Linear He₃⁵⁺ along a magnetic field of 4.7e9 T

Nuclei of charges 2, 2 and 2 are fixed on the z axis at −0.1, 0 and 0.1, at distances r₁, r₂ and r₃ from the electron. In atomic units the nonrelativistic electron has H = ½(p + A)² − 10000 − 2/r₁ − 2/r₂ − 2/r₃, with A = 10000(−y, x, 0), so B = 20000, and the lowest Landau level is at 0. In the 3D continuum, enclose E, the lowest level with L_z = −3.

Bounds, including those on constants and percentages, are rounded outwards (lower ones down, upper ones up), as are the least and greatest depths. Gaps and percentages come from the printed numbers.

A share 0.0075 of p²/2 holds the united charge's level n = 4 at −1.125/0.0075, and lowers the Landau level by 40000(1 − √0.9925) ≈ 150.3, so E ≥ −301.

The Landau level n costs 20000n. Let Vₙ(z) be the attraction's element between levels 0 and n. A unit charge at the origin has V₀ = 100·[(15 − 18ζ² + 12ζ⁴ − 8ζ⁶)g + 30ζ − 16ζ³ + 8ζ⁵]/48, with ζ = 100·|z| and g = √π exp(ζ²) erfc ζ. That peaks at (5/16)√(10000π) ≤ 55.4, where (Vₙ/V₀)² = 1/16, 9/640 and 5/1024 for n = 1, 2, 3, and falls as 1/|z| − 0.0002/|z|³. On n ≥ 1, a computed matrix norm gives 1/r ≤ 0.43n√B, so the attraction uses at most 6·0.43/√20000 ≤ 0.019 of those levels' cost. Completing the square on them puts E between the lowest levels of the 1D wells V₀ (of all the nuclei) and
  W = V₀ + Y/0.981,  Y = Σ Vₙχₙ over all n ≥ 1.
Freezing z gives χₙ = Vₙ/(20000n), and Schur's test allows the smoothed χₙ = (20000n + ½p_z²)⁻¹Vₙ. The table's Y is summed from unrounded Vₙ.
z | axial attraction | V₀ | V₁ | V₂ | frozen Y | smoothed Y
0 | ∞ | 150 | 28.1 | 13 | 0.045 | 0.039
0.05 | 93.3 | 87.6 | 2.52 | 0.18 | 3.2e-4 | 3.5e-4
0.1 | ∞ | 140 | 27.9 | 13 | 0.045 | 0.038
0.105 | 429 | 134 | 24.4 | 11 | 0.033 | 0.030
0.11 | 228 | 122 | 17.9 | 6.4 | 0.017 | 0.017
0.12 | 126 | 97.7 | 8.37 | 1.9 | 0.0036 | 0.0040
0.14 | 72.6 | 67.3 | 2.20 | 0.22 | 2.4e-4 | 2.7e-4
0.2 | 36.7 | 36.2 | 0.218 | 0.0043 | 2.4e-6 | 2.4e-6
0.5 | 12.3 | 12.3 | 0.00563 | 6.7e-6 | 1.6e-9 | 1.6e-9

The nodes of u″ = −q²u, q² = 2(depth + ε), count the levels below ε. Take ε = −96.1 with the frozen W's greatest depth in each step, and ε = −75.8 with V₀'s least. Start from u′(0) = 0, by symmetry, and carry q and u′/u unrounded.
z | greatest | q | final u′/u | least | q | final u′/u
0 to 0.011 | 151 | 10.5 | −1.21 | 132 | 10.6 | −1.24
0.011 to 0.021 | 133 | 8.59 | −1.98 | 111 | 8.39 | −1.97
0.021 to 0.03 | 112 | 5.64 | −2.30 | 98.5 | 6.74 | −2.42
0.03 to 0.06 | 98.7 | 2.28 | −2.64 | 87.5 | 4.84 | −3.38
0.06 to 0.08 | 108 | 4.88 | −3.30 | 88.9 | 5.12 | −4.19
0.08 to 0.09 | 128 | 7.99 | −4.07 | 107 | 7.90 | −5.03
0.09 to 0.11 | 141 | 9.48 | −6.42 | 122 | 9.61 | −7.68
0.11 to 0.12 | 123 | 7.33 | −7.43 | 97.6 | 6.60 | −8.79
0.12 to 0.14 | 97.8 | 1.84 | −8.81 | 67.3 | 4.12i | −10.2
0.14 to 0.18 | 67.5 | 7.56i | −10.0 | 42.3 | 8.19i | −12.7
Beyond 0.18 the depths 42.5 and 0 add a node if u′/u < −10.4 and −12.3. With 0 and 1 nodes in z > 0, −96.1 ≤ E ≤ −75.8.

With fine steps, and χ₁ to χ_N smoothed and used in the trial f(z)(|0⟩ + Σχₙ|n⟩):
N | lower | upper | gap/binding | seconds
0 | −85.717 | −85.703 | 0.016% | 0.7
1 | −85.7160 | −85.7108 | 0.0061% | 0.8
3 | −85.7160 | −85.7115 | 0.0053% | 0.7
10 | −85.7160 | −85.7116 | 0.0051% | 0.8
Relative gaps use the electron's binding energy at the best upper bound, 85.7116, or about 2330 eV. The adiabatic approximation, which keeps V₀ alone, has its level between −85.7079 and −85.7038. So the fine steps account for a gap of at most 0.0048%, and that approximation misses between 0.0043% and 0.015% of the binding. The binding energy is overstated 3.5 times by the shared kinetic energy.

The adiabatic state has ⟨V₀⟩ ≈ 99.9 and √⟨z²⟩ ≈ 0.0954 (uncertified), and rms distance from the axis √(8/20000) ≈ 0.0200.

At spacing R the nuclei repel with 10/R:
R | E from | to | total from | to
0.025 | −120.347 | −120.340 | 279.653 | 279.660
0.05 | −107.467 | −107.461 | 92.533 | 92.539
0.075 | −95.555 | −95.550 | 37.778 | 37.784
0.1 | −85.716 | −85.711 | 14.284 | 14.289
0.15 | −71.244 | −71.239 | −4.578 | −4.572
0.2 | −61.446 | −61.442 | −11.446 | −11.442
0.4 | −42.711 | −42.708 | −17.711 | −17.708
These points don't bracket a minimum. A lone He⁺ with L_z = −3 has its lowest level between −28.422 and −28.419, below every total here.